Bazley against Temple for masses 1.2, 1 and 5 and charges −1, −1 and 6

In the 3D continuum (ħ = 1), three particles with masses 1.2, 1 and 5 and charges −1, −1 and 6 have
H = 5p₁²/12 + p₂²/2 + p₃²/10 + 1/r₁₂ − 6/r₁₃ − 6/r₂₃.
E is the bottom of the spectrum at zero total momentum.

Final and intermediate bounds are rounded outwards (lower ones down, upper ones up), with the masses around a fixed centre rounded up. Gaps come from the printed bounds.

1. Bazley's projection. Since p₃² = (p₁ + p₂)² = p₁²/10 − p₂²/9 + (10/9)(0.9p₁ + p₂)², the kinetic energy is at least that of masses 1.18 and 1.03 around a fixed centre. Without 1/r₁₂ the ground state is exp(−7.08r₁₃ − 6.18r₂₃), at −21.24 − 18.54 = −39.78, and the next level is 13.905 higher. That alone gives E ≥ −39.78. The bare ground state has ⟨r₁₂⟩ = 3/14.16 + 3/12.36 − (3·7.08² + 7·7.08·6.18 + 3·6.18²)/(2·13.26³) ≤ 0.3321, so by Cauchy–Schwarz 1/r₁₂ is at least 1/0.3321 times its projector. That lifts this one state and leaves the next level where it is.
E ≥ −39.78 + min(1/0.3321, 13.905) ≥ −36.769. It also shows that H's second level is at least −25.875.

2. Unscreened exponents. For ψ = exp(−5.81r₁₃ − 5r₂₃),
Hψ/ψ = −19464391/600000 + 11/(3000r₁₃) + 1/r₁₂ − 5.81·cos θ, with θ the angle at 3.
1/r₁₃ has mean and standard deviation 5.81, and 1/r₂₃ has 5; cos θ has mean 0 and variance 1/3. These are independent. Particle 2's cloud has the potential 1/r − (5 + 1/r)e^(−10r), and ⟨1/r₁₂²⟩ = ∫k dk/((1 + k²/135.0244)(1 + k²/100))².
⟨1/r₁₂⟩ = 5.81·5·(5.81² + 3·5.81·5 + 5²)/10.81³ ≈ 3.355386
⟨1/r₁₂²⟩ = 2·29.05²·58.7561/8.7561² − 8·29.05⁴·ln(5.81/5)/8.7561³ ≈ 19.23629, so Var(1/r₁₂) ≈ 7.9777
⟨1/(r₁₂r₁₃)⟩ = 5.81²·5·15.81/10.81² ≈ 22.83509, so their covariance is about 3.3403
⟨1/(r₁₂r₂₃)⟩ = 5²·5.81·16.62/10.81² ≈ 20.65836, so their covariance is about 3.8814
⟨cos θ/r₁₂⟩ = 29.05²/10.81³ ≈ 0.66806
H's mean is −19464391/600000 + (11/3000)·5.81 + 3.355386, between −29.064 and −29.063, so E ≤ −29.063. Its variance, about ((11/3000)·5.81)² + 5.81²/3 + 7.9777 + (11/1500)·3.3403 − 11.62·0.66806, is at most 11.50.
Temple's inequality, mean − variance/(second level − mean), gives E ≥ −29.064 − 11.50/(29.063 − 25.875) ≥ −32.672.

3. Screened exponents. For ψ = exp(−5.6r₁₃ − 4.7r₂₃),
Hψ/ψ = −8837/300 − 16/(75r₁₃) − 0.36/r₂₃ + 1/r₁₂ − 5.264·cos θ.
1/r₁₃ has mean and standard deviation 5.6, and 1/r₂₃ has 4.7.
⟨1/r₁₂⟩ = 5.6·4.7·(5.6² + 3·5.6·4.7 + 4.7²)/10.3³ ≈ 3.18930
⟨1/r₁₂²⟩ = 2·26.32²·53.45/9.27² − 8·26.32⁴·ln(5.6/4.7)/9.27³ ≈ 17.3861, so Var(1/r₁₂) ≈ 7.2145
⟨1/(r₁₂r₁₃)⟩ = 5.6²·4.7·15/10.3² ≈ 20.8397, so their covariance is about 2.9796
⟨1/(r₁₂r₂₃)⟩ = 4.7²·5.6·15.9/10.3² ≈ 18.5399, so their covariance is about 3.5502
⟨cos θ/r₁₂⟩ = 26.32²/10.3³ ≈ 0.63396
H's mean is −8837/300 − (16/75)·5.6 − 0.36·4.7 + 3.18930, between −29.155 and −29.154, so E ≤ −29.154. Its variance, about ((16/75)·5.6)² + (0.36·4.7)² + 5.264²/3 + 7.2145 − (32/75)·2.9796 − 0.72·3.5502 − 10.528·0.63396, is at most 10.24.
Temple's inequality gives E ≥ −29.155 − 10.24/(29.154 − 25.875) ≥ −32.278.

4. Retuned exponents, aimed at Temple's bound. For ψ = exp(−5.67r₁₃ − 4.8r₂₃),
Hψ/ψ = −30.434265 − 0.141/r₁₃ − 0.24/r₂₃ + 1/r₁₂ − 5.4432·cos θ.
1/r₁₃ has mean and standard deviation 5.67, and 1/r₂₃ has 4.8.
⟨1/r₁₂⟩ = 5.67·4.8·(5.67² + 3·5.67·4.8 + 4.8²)/10.47³ ≈ 3.244797
⟨1/r₁₂²⟩ = 2·27.216²·55.1889/9.1089² − 8·27.216⁴·ln(5.67/4.8)/9.1089³ ≈ 17.99381, so Var(1/r₁₂) ≈ 7.4651
⟨1/(r₁₂r₁₃)⟩ = 5.67²·4.8·15.27/10.47² ≈ 21.49577, so their covariance is about 3.0978
⟨1/(r₁₂r₂₃)⟩ = 4.8²·5.67·16.14/10.47² ≈ 19.23427, so their covariance is about 3.6592
⟨cos θ/r₁₂⟩ = 27.216²/10.47³ ≈ 0.64537
H's mean is −30.434265 − 0.141·5.67 − 0.24·4.8 + 3.244797, between −29.141 and −29.140, so E ≤ −29.140. Its variance, about (0.141·5.67)² + (0.24·4.8)² + 5.4432²/3 + 7.4651 − 0.282·3.0978 − 0.48·3.6592 − 10.8864·0.64537, is at most 9.652.
Temple's inequality gives E ≥ −29.141 − 9.652/(29.140 − 25.875) ≥ −32.098.

Result: −32.098 ≤ E ≤ −29.154. Relative to the trial state's total binding, 29.154, the gaps are 36.4% (no repulsion), 26.1% (Bazley), 12.1% (Temple, unscreened exponents), 10.7% (Temple, screened exponents) and 10.1% (Temple, retuned exponents). A large basis gives −29.275 (uncertified), 2.823 above the lower bound and 0.121 below the upper. By Eckart's inequality, the ground state's weight in exp(−5.6r₁₃ − 4.7r₂₃) is at least (29.154 − 25.875)/(32.098 − 25.875) ≥ 0.52.

Second case. Three particles with masses 1.2, 1 and 5 and charges −3/4, −1 and 6 have
H = 5p₁²/12 + p₂²/2 + p₃²/10 + 3/(4r₁₂) − 9/(2r₁₃) − 6/r₂₃.

1. Bazley's projection. Since p₃² = (p₁ + p₂)² = −p₁²/8 + p₂²/9 + (8/9)((9/8)p₁ + p₂)², the kinetic energy is at least that of masses 1.24 and 0.979 around a fixed centre. Without 3/(4r₁₂) the ground state is exp(−5.58r₁₃ − 5.874r₂₃), at −12.555 − 17.622 = −30.177, and the next level is 9.41625 higher. That alone gives E ≥ −30.177. The bare ground state has ⟨r₁₂⟩ = 3/11.16 + 3/11.748 − (3·5.58² + 7·5.58·5.874 + 3·5.874²)/(2·11.454³) ≤ 0.3824, so by Cauchy–Schwarz 3/(4r₁₂) is at least (3/4)/0.3824 times its projector.
E ≥ −30.177 + min((3/4)/0.3824, 9.41625) ≥ −28.216. It also shows that H's second level is at least −20.761.

2. Unscreened exponents. For ψ = exp(−4.35r₁₃ − 5r₂₃),
Hψ/ψ = −24.776625 − 0.005/r₁₃ + 3/(4r₁₂) − 4.35·cos θ, with θ the angle at 3.
1/r₁₃ has mean and standard deviation 4.35, and 1/r₂₃ has 5; cos θ has mean 0 and variance 1/3. These are independent. Particle 2's cloud has the potential 1/r − (5 + 1/r)e^(−10r), and ⟨1/r₁₂²⟩ = ∫k dk/((1 + k²/75.69)(1 + k²/100))².
⟨1/r₁₂⟩ = 4.35·5·(4.35² + 3·4.35·5 + 5²)/9.35³ ≈ 2.90494
⟨1/r₁₂²⟩ = 2·21.75²·43.9225/6.0775² − 8·21.75⁴·ln(5/4.35)/6.0775³ ≈ 14.4160, so Var(1/r₁₂) ≈ 5.9773
⟨1/(r₁₂r₁₃)⟩ = 4.35²·5·14.35/9.35² ≈ 15.5302, so their covariance is about 2.8937
⟨1/(r₁₂r₂₃)⟩ = 5²·4.35·13.7/9.35² ≈ 17.0422, so their covariance is about 2.5175
⟨cos θ/r₁₂⟩ = 21.75²/9.35³ ≈ 0.57874
H's mean is −24.776625 − 0.005·4.35 + (3/4)·2.90494, between −22.620 and −22.619, so E ≤ −22.619. Its variance, about (0.005·4.35)² + 4.35²/3 + (9/16)·5.9773 − 0.0075·2.8937 − 6.525·0.57874, is at most 5.873.
Temple's inequality, mean − variance/(second level − mean), gives E ≥ −22.620 − 5.873/(22.619 − 20.761) ≥ −25.781.

3. Screened exponents. For ψ = exp(−4.1r₁₃ − 4.8r₂₃),
Hψ/ψ = −27011/1200 − 79/(300r₁₃) − 0.24/r₂₃ + 3/(4r₁₂) − 3.936·cos θ.
1/r₁₃ has mean and standard deviation 4.1, and 1/r₂₃ has 4.8.
⟨1/r₁₂⟩ = 4.1·4.8·(4.1² + 3·4.1·4.8 + 4.8²)/8.9³ ≈ 2.760625
⟨1/r₁₂²⟩ = 2·19.68²·39.85/6.23² − 8·19.68⁴·ln(4.8/4.1)/6.23³ ≈ 13.02269, so Var(1/r₁₂) ≈ 5.4016
⟨1/(r₁₂r₁₃)⟩ = 4.1²·4.8·13.7/8.9² ≈ 13.95563, so their covariance is about 2.6371
⟨1/(r₁₂r₂₃)⟩ = 4.8²·4.1·13/8.9² ≈ 15.50350, so their covariance is about 2.2525
⟨cos θ/r₁₂⟩ = 19.68²/8.9³ ≈ 0.54939
H's mean is −27011/1200 − (79/300)·4.1 − 0.24·4.8 + (3/4)·2.760625, between −22.671 and −22.670, so E ≤ −22.670. Its variance, about ((79/300)·4.1)² + (0.24·4.8)² + 3.936²/3 + (9/16)·5.4016 − 0.395·2.6371 − 0.36·2.2525 − 5.904·0.54939, is at most 5.600.
Temple's inequality gives E ≥ −22.671 − 5.600/(22.670 − 20.761) ≥ −25.605.

4. Retuned exponents, aimed at Temple's bound. For ψ = exp(−4.18r₁₃ − 4.9r₂₃),
Hψ/ψ = −3515011/150000 − 271/(1500r₁₃) − 0.12/r₂₃ + 3/(4r₁₂) − 4.0964·cos θ.
1/r₁₃ has mean and standard deviation 4.18, and 1/r₂₃ has 4.9.
⟨1/r₁₂⟩ = 4.18·4.9·(4.18² + 3·4.18·4.9 + 4.9²)/9.08³ ≈ 2.816113
⟨1/r₁₂²⟩ = 2·20.482²·41.4824/6.5376² − 8·20.482⁴·ln(4.9/4.18)/6.5376³ ≈ 13.55173, so Var(1/r₁₂) ≈ 5.6212
⟨1/(r₁₂r₁₃)⟩ = 4.18²·4.9·13.98/9.08² ≈ 14.51724, so their covariance is about 2.7459
⟨1/(r₁₂r₂₃)⟩ = 4.9²·4.18·13.26/9.08² ≈ 16.14137, so their covariance is about 2.3424
⟨cos θ/r₁₂⟩ = 20.482²/9.08³ ≈ 0.56039
H's mean is −3515011/150000 − (271/1500)·4.18 − 0.12·4.9 + (3/4)·2.816113, between −22.665 and −22.664, so E ≤ −22.664. Its variance, about ((271/1500)·4.18)² + (0.12·4.9)² + 4.0964²/3 + (9/16)·5.6212 − 0.271·2.7459 − 0.18·2.3424 − 6.1446·0.56039, is at most 5.063.
Temple's inequality gives E ≥ −22.665 − 5.063/(22.664 − 20.761) ≥ −25.326.

Result: −25.326 ≤ E ≤ −22.670. Relative to the trial state's total binding, 22.670, the gaps are 33.1% (no repulsion), 24.5% (Bazley), 13.7% (Temple, unscreened exponents), 12.9% (Temple, screened exponents) and 11.7% (Temple, retuned exponents). A large basis gives −22.763 (uncertified). By Eckart's inequality, the ground state's weight in exp(−4.1r₁₃ − 4.8r₂₃) is at least (22.670 − 20.761)/(25.326 − 20.761) ≥ 0.41.